# A lower bound from separate bonds, with squares for the couplings between them: one C–C π bond and one C–H σ bond of isoxazole with its C5–H8 bond stretched to 2.65 Å

Isoxazole (C₃H₃NO, SMILES c1cnoc1, with its heavy atoms numbered from the left), with its C5–H8 bond stretched from 1.07 to 2.65 Å. Bond lengths in Å: C1–C5 1.36. We keep 4 electrons in 4 atom-centred combinations of RHF/6-31G orbitals, and freeze the other 32. They are 1 = sp(C5→H8), 2 = s(H8), 3 = p(C1), 4 = p(C5). Only the Coulomb integrals (pp|qq) and the larger exchange integrals (pq|pq) are kept, and the mean field of the others is included in h.

H = Σ h_pq E_pq + ½ Σ (pq|rs) (E_pq E_rs − δ_qr E_ps), where E_pq = a†_p↑ a_q↑ + a†_p↓ a_q↓. It is defined by these rounded integrals, in units of 10 millihartree, with h_pq = h_qp and (pq|rs) = (qp|rs) = (rs|pq). Any others are zero.
h11 = −156, h22 = −108, h33 = −121, h44 = −139, h12 = −7, h34 = −17
(11|11) = 66, (11|22) = 25, (11|33) = 28, (11|44) = 52, (22|22) = 60, (22|33) = 15, (22|44) = 20, (33|33) = 55, (33|44) = 32, (44|44) = 57
(14|14) = 5

Proved bounds are rounded outwards, the gaps between them come from the printed numbers, and a number after “at most” is rounded up. Means, estimates and other approximate numbers below are rounded one at a time, so a list of them can miss its exact total in the last digit, and one that shows as zero may just be small. The bounds and gains that are used to compare choices come from unrounded coefficients, so a proof with rounded ones can differ from them. Choices that are combined are tuned again together, so their gains do not simply add.

The aim is to bound the lowest energy E of 4 electrons from below, while solving nothing larger than two orbitals. Write E12 for E_pq with p = 1 and q = 2, n1 = E11, T12 = E12 + E21, d1 = n1 (n1 − 1)/2 for double occupation, and |X|² = X†X.

An exchange integral K = (pq|pq) contributes −½ K n_p n_q − 2K S_p·S_q + K P_pq to H, where S_p is the spin in orbital p and P_pq = (E_pq² + E_qp²)/2 moves a pair. Between fragments, count its first term as part of the Coulomb repulsion.

## Choosing the fragments

Keep together pairs of orbitals that form bonds in the Hartree–Fock state, and give each fragment the number of electrons that it has there, rounded:
A: orbitals 1 and 2, joined by h12 = −7, with two electrons
B: orbitals 3 and 4, joined by h34 = −17, with two electrons
Solving each bond in the mean field of the rest gives occupations near m = (1, 1, 1.1, 0.9). The potential that these put on each orbital from the other fragments is (75.35, 34.5, 43, 69.5). Measure each fragment's excess of electrons Q, and each bond's dipole D, from them:
QA = n1 + n2 − 2, QB = n3 + n4 − 2
DA = (n1 − n2)/2, DB = (n3 − n4)/2 − 0.1

Then, with the mean field's double counting as the constant,
H = −109.85 + HA + HB + W − 10 S1·S4 + 5 P14
HA = −80.65 n1 − 73.5 n2 + 66 d1 + 60 d2 + 25 n1 n2 − 7 T12
HB = −78 n3 − 69.5 n4 + 55 d3 + 57 d4 + 32 n3 n4 − 17 T34
W = 28.125 QA QB − 13.25 QA DB + 21.25 QB DA − 16.5 DA DB

## A trial state

Each bond's lowest singlet comes from a 3 × 3 matrix. With the electrons created in the order of their orbitals, up before down, the fragments' states are close to
φA = 18|20⟩ + 50|↑↓⟩ − 50|↓↑⟩ + 15|02⟩, with ⟨HA⟩ ≈ −133.79 and ⟨DA²⟩ ≈ 0.10
φB = 44|20⟩ + 50|↑↓⟩ − 50|↓↑⟩ + 29|02⟩, with ⟨HB⟩ ≈ −140.18 and ⟨DB²⟩ ≈ 0.34
From the unrounded means, their product Φ has an energy of about −383.83. Mixing in a little of what the couplings do to it, in amounts that are tuned numerically with the whole of H, gives
ψ = (1 + 0.11 DA DB) Φ
and summing exactly over its determinants shows that E ≤ −383.91.

## A first bound

Each P_pq − 2 S_p·S_q is at least −1, as its two parts act on different occupations, so the exchange contributes at least −5. W has only cross terms, and since 2xy ≥ −x² − y², it becomes a sum of squares once enough of each Q² and D² is added. What is added is subtracted from that fragment's Hamiltonian. The amounts are tuned numerically. A Q² costs nothing so long as the fragment still prefers its own number of electrons, but a D² costs its mean value, so the tuning keeps those small.

Completing squares exactly, with the last Q eliminated, confirms that
W + 22.1 QA² + 27 QB² + 20.4 DA² + 11.2 DB² ≥ 0.
Subtract from each fragment's Hamiltonian all the terms that were added for it to complete squares, and also μQ, with μ = −17, which changes nothing as the Q add up to zero. Its lowest levels with each number of electrons, rounded down, are then these.

| fragment | 0 | 1 | 2 | 3 | 4 |
| --- | --- | --- | --- | --- | --- |
| A | −122.40 | −129.14 | −137.05 | −135.45 | −136.70 |
| B | −142.12 | −137.95 | −144.34 | −131.66 | −129.12 |

Adding the lowest of each gives E ≥ −109.85 − 5 − 137.05 − 144.34 = −396.24.

The lower bound is at most 12.33 below the upper bound. Evaluating each nonnegative part in ψ shows where that slack lies.

| part | slack |
| --- | --- |
| the bound on the exchange | 5.00 |
| the quadratic form | 5.69 |
| fragment A, above its lowest level | 1.25 |
| fragment B, above its lowest level | 0.38 |
| rounding of the total and of the rows above | 0.01 |

## What to improve

The couplings lower the energy from Φ to ψ by only about 0.08, as they act at second order, while this bound pays for them at first order. The cure is to use squares whose large part gives zero on Φ.

With the best coefficients, better squares would gain this much (computed, not proved).

| better squares for | gain |
| --- | --- |
| the exchange | 3.07 |
| the dipoles | 6.49 |

Treat the exchange and the dipoles. Together they could gain about 10.42.

Besides rounding, two things can make a proof fall short: its tuning leaves safety margins, and it doesn't split a coupling between two fragments if either unrounded part would be under a fifth of it.

## Squares for the exchange

The spin S_p of one orbital in a bond turns the bond's singlet into its triplet. So does the anti-Hermitian spin current S_pq − S_qp, where S_pq = ½ a_p† σ a_q with σ the Pauli matrices. A combination Y of the two annihilates the singlet if, apart from its sign, the current's coefficient is the covalent amplitude divided by the sum of the ionic ones. Rounding that gives
Y4 = S4 + 0.68(S34 − S43)

For a spin S_r in another fragment, summing over components, |α Y_p + ½ τ S_r|²/α = τ S_p·S_r + α |Y_p|² + (τ²/4α) S_r², and α can grow until an excited level of p's fragment comes down to its ground state. With tuned values, and rounding up,
−10 S1·S4 + 20|Y4|² + 1.25 S1² ≥ 0

Removing a pair from orbital p, with b_p = a_p↓ a_p↑, either starts from Q > 0 in its fragment or ends at Q < −1. With brackets for the projectors on these, and e_p = 1 − n_p + d_p for an empty orbital, the squares |α b_p [Q > 0] + τ b_q|²/α + |α′ b_p† [Q < −1] + τ b_q†|²/α′ give, after rounding up,
5 P14 + 24 d4 [QB > 0] + 1.05 d1 + 14.8 e4 [QB < −1] + 1.69 e1 ≥ 0

## Squares for the dispersion

Give half of each product of two dipoles to each of its bonds. The terms of W with a dipole are then Σ D V, where the fields are
VA = 21.25 QB − 8.25 DB
VB = −13.25 QA − 8.25 DA
D doesn't vanish on a bond's state φ, but the anti-Hermitian current E_pq − E_qp excites φ in nearly the same way. So R = D + y (E_pq − E_qp) nearly annihilates it, when y minimizes the length of Rφ:
RA = DA − 0.16(E12 − E21), with ⟨|RA|²⟩ ≈ 0.001 in φA
RB = DB − 0.36(E34 − E43), with ⟨|RB|²⟩ ≈ 0.004 in φB
The current drops out of the cross term of the square w |R + V/2w|² = w |R|² + D V + V²/4w, because it commutes with V. That replaces D V by −V²/4w, a polarization energy, and subtracts w |R|² from the bond's Hamiltonian. So w can grow until that brings one of the bond's other levels down to φ. Tuning all the coefficients together gives w = 26.8 for A and w = 16.4 for B. What is left of W is its terms with two Q, which we call W′.

## The improved bound

Completing squares exactly, with the last Q eliminated, confirms that
W′ − VA²/107.2 − VB²/65.6 + 21.6 QA² + 22.1 QB² + 1.9 DA² + 1.2 DB² ≥ 0.
Subtract from each fragment's Hamiltonian all the terms that were added for it to complete squares, and also μQ, with μ = −18, which changes nothing as the Q add up to zero. Its lowest levels with each number of electrons, rounded down, are then these.

| fragment | 0 | 1 | 2 | 3 | 4 |
| --- | --- | --- | --- | --- | --- |
| A | −124.09 | −130.05 | −135.17 | −133.47 | −133.75 |
| B | −139.38 | −140.08 | −140.70 | −139.84 | −131.58 |

Adding the lowest of each gives E ≥ −109.85 − 135.17 − 140.7 = −385.72.

The lower bound is at most 1.81 below the upper bound. Evaluating each nonnegative part in ψ shows where that slack lies.

| part | slack |
| --- | --- |
| the squares for S1·S4 | 0.85 |
| the squares for P14 | 0.13 |
| the square with RA | 0.19 |
| the square with RB | 0.11 |
| the quadratic form | 0.28 |
| fragment A, above its lowest level | 0.19 |
| fragment B, above its lowest level | 0.05 |
| rounding of the total and of the rows above | 0.01 |

## Result

So −385.72 ≤ E ≤ −383.91 is proved for this Hamiltonian. The window is 1.81 wide (about 18 millihartree). Diagonalizing in floating point gives E ≈ −384.26, which isn't part of the proof.

# The same method for 6 electrons in 5 orbitals of the cation [CH2+]CO

The cation C₂H₅O⁺ (SMILES [CH2+]CO, with its heavy atoms numbered from the left). Bond lengths in Å: C2–O 1.35; O–H8 0.97. We keep 6 electrons in 5 atom-centred combinations of RHF/6-31G orbitals, and freeze the other 18. They are 1 = sp(C2→O), 2 = sp(O→C2), 3 = sp(O→H8), 4 = s(H8), 5 = p(O). Only the Coulomb integrals (pp|qq) and the larger exchange integrals (pq|pq) are kept, and the mean field of the others is included in h.

H = Σ h_pq E_pq + ½ Σ (pq|rs) (E_pq E_rs − δ_qr E_ps), where E_pq = a†_p↑ a_q↑ + a†_p↓ a_q↓. It is defined by these rounded integrals, in millihartree, with h_pq = h_qp and (pq|rs) = (qp|rs) = (rs|pq). Any others are zero.
h11 = −2867, h22 = −4492, h33 = −4553, h44 = −2702, h55 = −3979, h12 = −536, h13 = −107, h14 = −118, h23 = −196, h24 = −20, h34 = −451
(11|11) = 790, (11|22) = 550, (11|33) = 427, (11|44) = 288, (11|55) = 430, (22|22) = 1060, (22|33) = 838, (22|44) = 419, (22|55) = 774, (33|33) = 1058, (33|44) = 546, (33|55) = 769, (44|44) = 792, (44|55) = 419, (55|55) = 757
(23|23) = 78, (25|25) = 72, (35|35) = 79

The aim is to bound the lowest energy E of 6 electrons from below, while solving nothing larger than two orbitals.

## Choosing the fragments

Keep together pairs of orbitals that form bonds in the Hartree–Fock state, and give each fragment the number of electrons that it has there, rounded:
A: orbitals 1 and 2, joined by h12 = −536, with two electrons
B: orbitals 3 and 4, joined by h34 = −451, with two electrons
C: orbital 5, with two electrons
Solving each bond in the mean field of the rest gives occupations near m = (0.8, 1.2, 1.4, 0.6, 2). The potential that these put on each orbital from the other fragments is (1630.6, 2846, 2759.4, 1571.2, 2502.3). Measure each fragment's excess of electrons Q, and each bond's dipole D, from them:
QA = n1 + n2 − 2, QB = n3 + n4 − 2, QC = n5 − 2
DA = (n1 − n2)/2 + 0.2, DB = (n3 − n4)/2 − 0.4

Then, with the mean field's double counting as the constant,
H = −7265.08 + HA + HB + HC + W − 107 T13 − 118 T14 − 196 T23 − 20 T24 − 156 S2·S3 + 78 P23 − 144 S2·S5 + 72 P25 − 158 S3·S5 + 79 P35
HA = −1236.4 n1 − 1646 n2 + 790 d1 + 1060 d2 + 550 n1 n2 − 536 T12
HB = −1793.6 n3 − 1130.8 n4 + 1058 d3 + 792 d4 + 546 n3 n4 − 451 T34
HC = −1476.7 n5 + 757 d5
W = 483.25 QA QB + 584 QA QC + 259.5 QA DB + 574.25 QB QC − 251.5 QB DA − 308 QC DA + 310.5 QC DB − 241 DA DB

## A trial state

Each bond's lowest singlet comes from a 3 × 3 matrix. With the electrons created in the order of their orbitals, up before down, the fragments' states are close to
φA = 32|20⟩ + 48|↑↓⟩ − 48|↓↑⟩ + 50|02⟩, with ⟨HA⟩ ≈ −3257.5 and ⟨DA²⟩ ≈ 0.40
φB = 50|20⟩ + 38|↑↓⟩ − 38|↓↑⟩ + 19|02⟩, with ⟨HB⟩ ≈ −3209.7 and ⟨DB²⟩ ≈ 0.36
φC = |2⟩, with ⟨HC⟩ ≈ −2196.4
From the unrounded means, their product Φ has an energy of about −15928.5. Mixing in a little of what the couplings do to it, in amounts that are tuned numerically with the whole of H, gives
ψ = (1 + 0.09 DA DB + 0.03 E13 + 0.03 E14 + 0.03 E23 + 0.05 E31 + 0.08 E32 + 0.02 E41) Φ
and summing exactly over its determinants shows that E ≤ −15936.1.

## A first bound

Each T lies between −2 and 2, so the hops between fragments contribute at least −882. Each P_pq − 2 S_p·S_q is at least −1, as its two parts act on different occupations, so the exchange contributes at least −229.

Completing squares exactly, with the last Q eliminated, confirms that
W + 607 QA² + 575 QB² + 221 QC² + 162 DA² + 174 DB² ≥ 0.
Subtract from each fragment's Hamiltonian all the terms that were added for it to complete squares, and also μQ, with μ = −439, which changes nothing as the Q add up to zero. Its lowest levels with each number of electrons, rounded down, are then these.

| fragment | 0 | 1 | 2 | 3 | 4 |
| --- | --- | --- | --- | --- | --- |
| A | −3312.5 | −3097.3 | −3326.4 | −3050.9 | −3271.3 |
| B | −3205.9 | −3069.1 | −3277.2 | −3046.0 | −3264.7 |
| C | −1762.0 | −2136.7 | −2196.4 | none | none |

Adding the lowest of each gives E ≥ −7265.08 − 882 − 229 − 3326.4 − 3277.2 − 2196.4 = −17176.08.

The lower bound is at most 1240.0 below the upper bound.

| part | slack |
| --- | --- |
| the bound on the hops | 873.0 |
| the bound on the exchange | 229.0 |
| the quadratic form | 124.1 |
| fragment A, above its lowest level | 6.5 |
| fragment B, above its lowest level | 7.2 |
| fragment C, above its lowest level | 0.0 |
| rounding of the total and of the rows above | 0.2 |

## What to improve

The couplings lower the energy from Φ to ψ by only about 7.6, as they act at second order, while this bound pays for them at first order.

For the hops, it may help to use each bond's bonding and antibonding orbitals, which are nearly full and nearly empty unless the bond is stretched. Name them after the bond, with a star for antibonding. Before normalizing, simple ones are
A = (3, 4) and A* = (4, −3) on orbitals 1 and 2, with ⟨nA*⟩ ≈ 0.02 in φA
B = (4, 3) and B* = (3, −4) on orbitals 3 and 4, with ⟨nB*⟩ ≈ 0.02 in φB
Between the normalized orbitals, the hops are
−228.88 T(A, B) − 63.16 T(A, B*) − 23.84 T(A*, B) + 85.12 T(A*, B*)

With the best coefficients, better squares would gain this much (computed, not proved).

| better squares for | gain |
| --- | --- |
| the hops as they stand | 200.6 |
| the hops in terms of bonding and antibonding orbitals | 813.4 |
| the exchange | 200.2 |
| the dipoles | 124.3 |

Combined with the exchange and the dipoles, the two ways of treating the hops would gain about 399.4 and 1136.8 in all, when tuned together. Treat the hops in terms of bonding and antibonding orbitals, the exchange and the dipoles.

## Squares for the hops that Pauli's principle blocks

A hop τ T between two nearly full orbitals p and q can hardly act. Summing over spin, |α a_p† − τ a_q†|²/α = τ T_pq + α (2 − n_p) + (τ²/α)(2 − n_q), in which both new terms nearly vanish on Φ. Between two nearly empty orbitals, use |α a_p + τ a_q|²/α in the same way. With α tuned, and rounding up,
−228.88 T(A, B) + 217.4(2 − nA) + 241(2 − nB) ≥ 0
85.12 T(A*, B*) + 90.8 nA* + 79.8 nB* ≥ 0

## Squares for the charge transfer

Let [Q > 0] and [Q < 0] project on too many and too few electrons in the fragment of orbital p. Removing an electron from p either starts from Q > 0 or ends at Q < 0, so, summing over spin,
|α a_p [Q > 0] + τ a_q|²/α + |α′ a_p† [Q < 0] − τ a_q†|²/α′ = τ T_pq + α n_p [Q > 0] + (τ²/α) n_q + α′ (2 − n_p) [Q < 0] + (τ²/α′)(2 − n_q).
The terms with α and α′ act only on ionized fragments, whose levels have room to come down. A hop's coefficient can be split into a part τ for each of its ends, to use the room in both fragments. With tuned values, and rounding up,
−63.16 T(A, B*) + 64.3 nA [QA > 0] + 62.1 nB* + 354(2 − nA) [QA < 0] + 11.3(2 − nB*) ≥ 0
−23.84 T(A*, B) + 20.9 nB [QB > 0] + 27.2 nA* + 206(2 − nB) [QB < 0] + 2.8(2 − nA*) ≥ 0

## Squares for the exchange

The spin S_p of one orbital in a bond turns the bond's singlet into its triplet. So does the anti-Hermitian spin current S_pq − S_qp, where S_pq = ½ a_p† σ a_q with σ the Pauli matrices. A combination Y of the two annihilates the singlet if, apart from its sign, the current's coefficient is the covalent amplitude divided by the sum of the ionic ones. Rounding that gives
Y2 = S2 + 0.59(S12 − S21)
Y3 = S3 − 0.55(S34 − S43)

The spin of a filled or empty orbital gives zero on Φ as it is, so there Y_p = S_p. With tuned values, and rounding up,
−77 S2·S3 + 92.1|Y2|² + 16.1 S3² ≥ 0
−79 S2·S3 + 94.5|Y3|² + 16.6 S2² ≥ 0
−144 S2·S5 + 75.5|Y2|² + 68.7 S5² ≥ 0
−158 S3·S5 + 82.9|Y3|² + 75.3 S5² ≥ 0

Removing a pair from orbital p, with b_p = a_p↓ a_p↑, either starts from Q > 0 in its fragment or ends at Q < −1. With brackets for the projectors on these, and e_p = 1 − n_p + d_p for an empty orbital, the squares |α b_p [Q > 0] + τ b_q|²/α + |α′ b_p† [Q < −1] + τ b_q†|²/α′ give
35 P23 + 99 d2 [QA > 0] + 12.4 d3 + 377 e2 [QA < −1] + 3.3 e3 ≥ 0
43 P23 + 85.5 d3 [QB > 0] + 21.7 d2 + 448 e3 [QB < −1] + 4.2 e2 ≥ 0
72 P25 + 141 e5 [QC < −1] + 36.8 e2 ≥ 0
79 P35 + 74.3 e5 [QC < −1] + 84.1 e3 ≥ 0

## Squares for the dispersion

The terms of W with a dipole are then Σ D V, where the fields are
VA = −251.5 QB − 308 QC − 120.5 DB
VB = 259.5 QA + 310.5 QC − 120.5 DA
D doesn't vanish on a bond's state φ, but the anti-Hermitian current E_pq − E_qp excites φ in nearly the same way. So R = D + y (E_pq − E_qp) nearly annihilates it, when y minimizes the length of Rφ:
RA = DA − 0.41(E12 − E21), with ⟨|RA|²⟩ ≈ 0.001 in φA
RB = DB − 0.39(E34 − E43), with ⟨|RB|²⟩ ≈ 0.005 in φB
Tuning all the coefficients together gives w = 380 for A and w = 333 for B.

## The improved bound

Completing squares exactly, with the last Q eliminated, confirms that
W′ − VA²/1520 − VB²/1332 + 311 QA² + 320 QB² + 375 QC² + 29 DA² + 27 DB² ≥ 0.
Subtract from each fragment's Hamiltonian all the terms that were added for it to complete squares, and also μQ, with μ = −233, which changes nothing as the Q add up to zero. Its lowest levels with each number of electrons, rounded down, are then these.

| fragment | 0 | 1 | 2 | 3 | 4 |
| --- | --- | --- | --- | --- | --- |
| A | −3292.8 | −3300.4 | −3306.8 | −3302.5 | −2994.5 |
| B | −3255.6 | −3266.9 | −3273.3 | −3268.7 | −3109.9 |
| C | −2181.3 | −2192.7 | −2196.4 | none | none |

Adding the lowest of each gives E ≥ −7265.08 − 3306.8 − 3273.3 − 2196.4 = −16041.58.

The lower bound is at most 105.5 below the upper bound.

| part | slack |
| --- | --- |
| the squares for T(A, B) | 12.4 |
| the squares for T(A, B*) | 15.0 |
| the squares for T(A*, B) | 4.9 |
| the squares for T(A*, B*) | 4.8 |
| the squares for S2·S3 | 13.3 |
| the squares for P23 | 13.1 |
| the squares for S2·S5 | 0.1 |
| the squares for P25 | 4.7 |
| the squares for S3·S5 | 0.1 |
| the squares for P35 | 5.3 |
| the square with RA | 1.8 |
| the square with RB | 3.8 |
| the quadratic form | 13.7 |
| fragment A, above its lowest level | 6.9 |
| fragment B, above its lowest level | 5.6 |
| fragment C, above its lowest level | 0.0 |

## Result

So, rounding outwards, −16041.6 ≤ E ≤ −15936.1 is proved for this Hamiltonian. The window is 105.5 millihartree wide. Diagonalizing in floating point gives E ≈ −15938.6, which isn't part of the proof.